Weighted cluster bounds for the site-dependent Hubbard model on a chain with triangles, four-rings and four sites per cell at n = 7/4

Spin-½ electrons move on an infinite one-dimensional lattice with sites A, B, C and D in each cell. Each cell's bonds, with the far end's cell offset in brackets, are of five types:
  α: A–B
  β: A–C, B–D
  γ: A–D, B–C
  δ: A–D(1), C–B(1)
  ζ: B–A(1)
Coordination numbers are 5 for A and B, and 3 for C and D.

  H = −Σ_bonds t T_ij + Σ_sites U d_i,

with T_ij = Σ_σ (c†_iσ c_jσ + h.c.), n_i = n_i↑ + n_i↓ and d_i = n_i↑ n_i↓. Here t = 1; U = 12 on A and B; U = 0 on C and D. There are n = 7/4 electrons per site, or 7 per cell, and e is the ground-state energy per site. How well do clusters of 2 to 8 sites, and stars, bound e from below?

Bounds are rounded outwards (lower ones down, upper ones up), and levels are rounded down unless marked “about”; a tiny safety margin can shift even round values. Unless stated otherwise, gaps and percentages come from the printed numbers.

Single bonds. Sharing each site's terms equally among its bonds writes H − μ Σ n_i, with μ = 13.2, as a sum of two-site operators h.
  α, 1 per cell (1 = A, 2 = B): h = −T_12 + 2.4(d_1 + d_2) − 2.64(n_1 + n_2). With N = 0 to 4 electrons the lowest levels are 0, −3.64, −4.08 − 0.4√34 ≥ −6.4124, −6.52 and −5.76.
  β, 2 per cell (1 = A, 2 = C): h = −T_12 + 2.4 d_1 − 2.64 n_1 − 4.4 n_2. The levels are 0, −3.52 − 0.04√1109 ≥ −4.8521, −9.6602, −11.6679 and −11.68.
  γ, 2 per cell (1 = A, 2 = D): the same h as β.
  δ, 2 per cell (1 = A, 2 = D): the same h as β.
  ζ, 1 per cell (1 = B, 2 = A): the same h as α.
A cell has ⟨Σ n_i⟩ = 7, so e ≥ [−6.52 + 2 × (−11.68) + 2 × (−11.68) + 2 × (−11.68) − 6.52 + 13.2 × 7]/4 = 2.3200.

Stars. Give each site its own terms, with μ = 12.5, and half of each of its bonds. Its neighbours then enter through a single orbital 2, with hopping ½√(Σt²).
  A and B: Σt² = 5 × 1², so h = −√1.25 T_12 + 12 d_1 − 12.5 n_1, with lowest levels 0, −6.25 − 0.25√645 ≥ −12.5993, −14.4263, −12.75 − 0.25√21 ≥ −13.8957 and −13 for N = 0 to 4.
  C and D: Σt² = 3 × 1², so h = −√0.75 T_12 − 12.5 n_1, with lowest levels 0, −6.25 − 1.75√13 ≥ −12.5598, −12.5 − 3.5√13 ≥ −25.1195, −18.75 − 1.75√13 ≥ −25.0598 and −25 for N = 0 to 4.
So e ≥ [2 × (−14.4263) + 2 × (−25.1195) + 12.5 × 7]/4 = 2.1021.

Upper bounds come from trial states. Uncorrelated sites, filled at random so as to minimize just the on-site terms, have energy 3. A Hartree–Fock state (local spins up to 0.25, a net spin of 0.12 per site) gives e ≤ 2.6398. Matrix-product states of bond dimension 16, 40 and 100 give e ≤ 2.6160, 2.6149 and 2.6147. A gap is the distance from a lower bound to 2.6147, relative to the energy 3 − 2.6147 = 0.3853 gained over the uncorrelated sites.

Anderson's clusters. Averaging a ground state over the lattice's symmetries keeps its energy and gives equivalent terms equal means. The equivalent sites are A ~ B and C ~ D. So if a cluster operator h has the same total coefficient, for each type of term, as one cell of H − μ Σ n_i, then 4e − 7μ = ⟨h⟩, which is at least the lowest level λ of h over all sectors of particle number and Sᶻ. Each bound has its own best μ, and a cluster's means refer to a mixture of the lowest states of h with the right density. Several clusters (I, II, …) may share h, and then their λ add. In equal sharing, each of them counts once for every symmetric copy that it has per cell. The table gives the lower bound on e when each total is shared equally, and when the shares are optimized. Sites are named by position, so B1 is site B of cell 1.
row | sites | shape | bonds | largest sector | equal weights | optimized | gap | seconds
(a) | A0 B0 C0; B0 A1 D2 | triangle; path | 1α 1β 1γ; 1δ 1ζ | 9 | 2.4621 | 2.4793 | 35% | 0.1
(b) | A0 B0 C0 D1; A0 B0 C0 A1 | triangle, one dangling site; triangle, one dangling site | 1α 1β 1γ 1δ; 1α 1β 1γ 1ζ | 36 | 2.4849 | 2.5596 | 14% | 0.2
(c) | A0 B0 C0 B1; A0 B0 C0 A1 | triangle, one dangling site; triangle, one dangling site | 1α 1β 1γ 1δ; 1α 1β 1γ 1ζ | 36 | 2.4999 | 2.5596 | 14% | 0.3
(d) | A0 B0 C0 A1 D1 | triangle, 4-ring | 1α 1β 2γ 1δ 1ζ | 100 | 2.5144 | 2.5617 | 14% | 0.1
(e) | A0 B0 C0 A1 B1 | triangle, 4-ring | 2α 1β 1γ 1δ 1ζ | 100 | 2.5635 | 2.5827 | 8.3% | 0.2
(f) | A0 B0 C0 A1 B1 D1 | two triangles, three 4-rings | 2α 2β 2γ 2δ 1ζ | 400 | 2.5708 | 2.5834 | 8.1% | 0.2
(g) | A0 B0 C0 D0 A1 B1 D1 | three triangles, three 4-rings | 2α 3β 3γ 2δ 1ζ | 1225 | 2.5634 | 2.5843 | 7.9% | 1
(h) | A0 B0 C0 D0 A1 B1 C1 D1 | four triangles, three 4-rings | 2α 4β 4γ 2δ 1ζ | 4900 | 2.5560 | 2.5848 | 7.8% | 8
With equal weights (g) and (h) each lose to some smaller cluster. Optimized, (e) with 5 sites beats every equal-weight row.

Number the sites as listed, from 1. Row (a) has bonds α 12, β 13, γ 23 in I and δ 23, ζ 12 in II. Its optimized weights, at μ = 14.08, round to
  h on I = −T_12 − 2 T_13 − 2 T_23 + 6.02 d_1 + 6.02 d_2 − 7.02 n_1 − 7.02 n_2 − 4 n_3.
  h on II = −2 T_23 − T_12 + 6.02 d_1 + 5.94 d_2 − 7.02 n_1 − 7.1 n_2 − 24.16 n_3.
With 0, 1, 2, … electrons the lowest levels are about 0.00, −9.48, −17.86, −22.01, −24.040, −24.040, −24.040 on I; 0.00, −24.39, −48.78, −56.70, −63.22, −64.603, −64.600 on II. The proved minima give e ≥ [−24.0401 − 64.6028 + 14.08 × 7]/4 ≥ 2.4792. Keeping more decimals of the minima gives 2.4793.

Row (e) has bonds α 12 45, β 13, γ 23, δ 35, ζ 24. Its optimized weights, at μ = 12.69, round to
  h = −0.69 T_12 − 0.31 T_45 − 2 T_13 − 2 T_23 − 2 T_35 − T_24 + 0.85 d_1 + 11.74 d_2 + 9.84 d_4 + 1.57 d_5 − 1.3 n_1 − 12.16 n_2 − 9.98 n_4 − 1.94 n_5 − 25.38 n_3.
The levels are about 0.00, −26.02, −52.03, −64.21, −74.12, −76.06, −77.64, −78.32, −78.499, −78.497, −77.52. The proved minimum gives e ≥ [−78.4992 + 12.69 × 7]/4 = 2.5827.

Row (f) has bonds α 12 45, β 13 56, γ 23 46, δ 16 35, ζ 24. Its optimized weights, at μ = 12.69, round to
  h = −(T_12 + T_45)/2 − 2(T_13 + T_56)/2 − 2(T_23 + T_46)/2 − 2(T_16 + T_35)/2 − T_24 + 2.43(d_1 + d_5)/2 + 21.57(d_2 + d_4)/2 − 3.26(n_1 + n_5)/2 − 22.12(n_2 + n_4)/2 − 25.38(n_3 + n_6)/2.
The levels are about 0.00, −13.73, −27.33, −40.31, −53.28, −64.31, −74.14, −75.95, −77.56, −78.31, −78.496, −78.498, −77.52. The proved minimum gives e ≥ [−78.4977 + 12.69 × 7]/4 ≥ 2.5830. A separate certificate, not shown, has less rounded coefficients, and its own minimum over all particle numbers gives 2.5834.

Row (g) has bonds α 12 56, β 13 24 67, γ 14 23 57, δ 17 36, ζ 25. In its certificate, at μ = 12.73, h is the sum over rows of the coefficient times the average of the operators.
operators | equal share | mean at equal shares (uncertified) | optimized coefficient, rounded
T_ij on α bonds, total −1:
  T_12 | 1/2 | 0.85 | −0.43
  T_56 | 1/2 | 0.83 | −0.57
T_ij on β bonds, total −2:
  T_13 | 1/3 | −0.08 | −0.61
  T_24 | 1/3 | 0.02 | −0.16
  T_67 | 1/3 | −0.08 | −1.23
T_ij on γ bonds, total −2:
  T_14 | 1/3 | −0.0007 | −0.1
  T_23 | 1/3 | 0.11 | −0.64
  T_57 | 1/3 | 0.11 | −1.26
T_ij on δ bonds, total −2:
  T_17 | 1/2 | 0.10 | −1.37
  T_36 | 1/2 | 0.10 | −0.63
d_i on A and B, total 24:
  d_1 | 1/4 | 0.58 | 1.13
  d_2 | 1/4 | 0.43 | 10.13
  d_5 | 1/4 | 0.43 | 11.17
  d_6 | 1/4 | 0.61 | 1.57
n_i on A and B, total −25.46:
  n_1 | 1/4 | 1.58 | −1.53
  n_2 | 1/4 | 1.41 | −10.43
  n_5 | 1/4 | 1.42 | −11.54
  n_6 | 1/4 | 1.61 | −1.96
n_i on C and D, total −25.46:
  n_3 | 1/3 | 1.99 | −7.97
  n_4 | 1/3 | 2.00 | −0.47
  n_7 | 1/3 | 1.99 | −17.02
The terms that leave no choice add −T_25.
The levels are about 0.00, −17.53, −35.05, −46.87, −57.14, −65.29, −73.17, −75.19, −76.85, −77.68, −78.15, −78.59, −78.773, −78.771, −77.84. The proved minimum gives e ≥ [−78.7727 + 12.73 × 7]/4 ≥ 2.5843. Equal weights let ⟨n_6⟩ exceed ⟨n_2⟩ by 0.20, and the optimum brings both to about 1.51.

Reweighting (g) gains 0.0209, or 41% of its gap at equal weights. By the unrounded bounds of separate runs, reweighting only n_i gives 59% of that gain, only T_ij gives 33% and only d_i gives 25%. Reweighting all but n_i gives 43%, all but T_ij gives 92% and all but d_i gives 71%.

The gap 0.0304 of (g) splits among the terms of H by the difference of their uncertified means:
term | coefficient per site | mean in the bound | in the best trial state | part of the gap
T_ij on α bonds | −0.25 | 0.6366 | 0.6155 | 0.0053
T_ij on β bonds | −0.5 | 0.0567 | 0.0200 | 0.0184
T_ij on γ bonds | −0.5 | 0.0429 | 0.0579 | −0.0075
T_ij on δ bonds | −0.5 | 0.1245 | 0.0976 | 0.0135
T_ij on ζ bonds | −0.25 | 0.8173 | 0.8171 | 0.0001
d_i on A and B | 6 | 0.5100 | 0.5101 | 0.0006

Result: 2.5848 ≤ e ≤ 2.6147, a gap of 7.8%. The lower bound comes from row (h), by a separate certificate that is not shown. The best mean-field energy found, 2.6398, is too high by 0.0251 to 0.0550.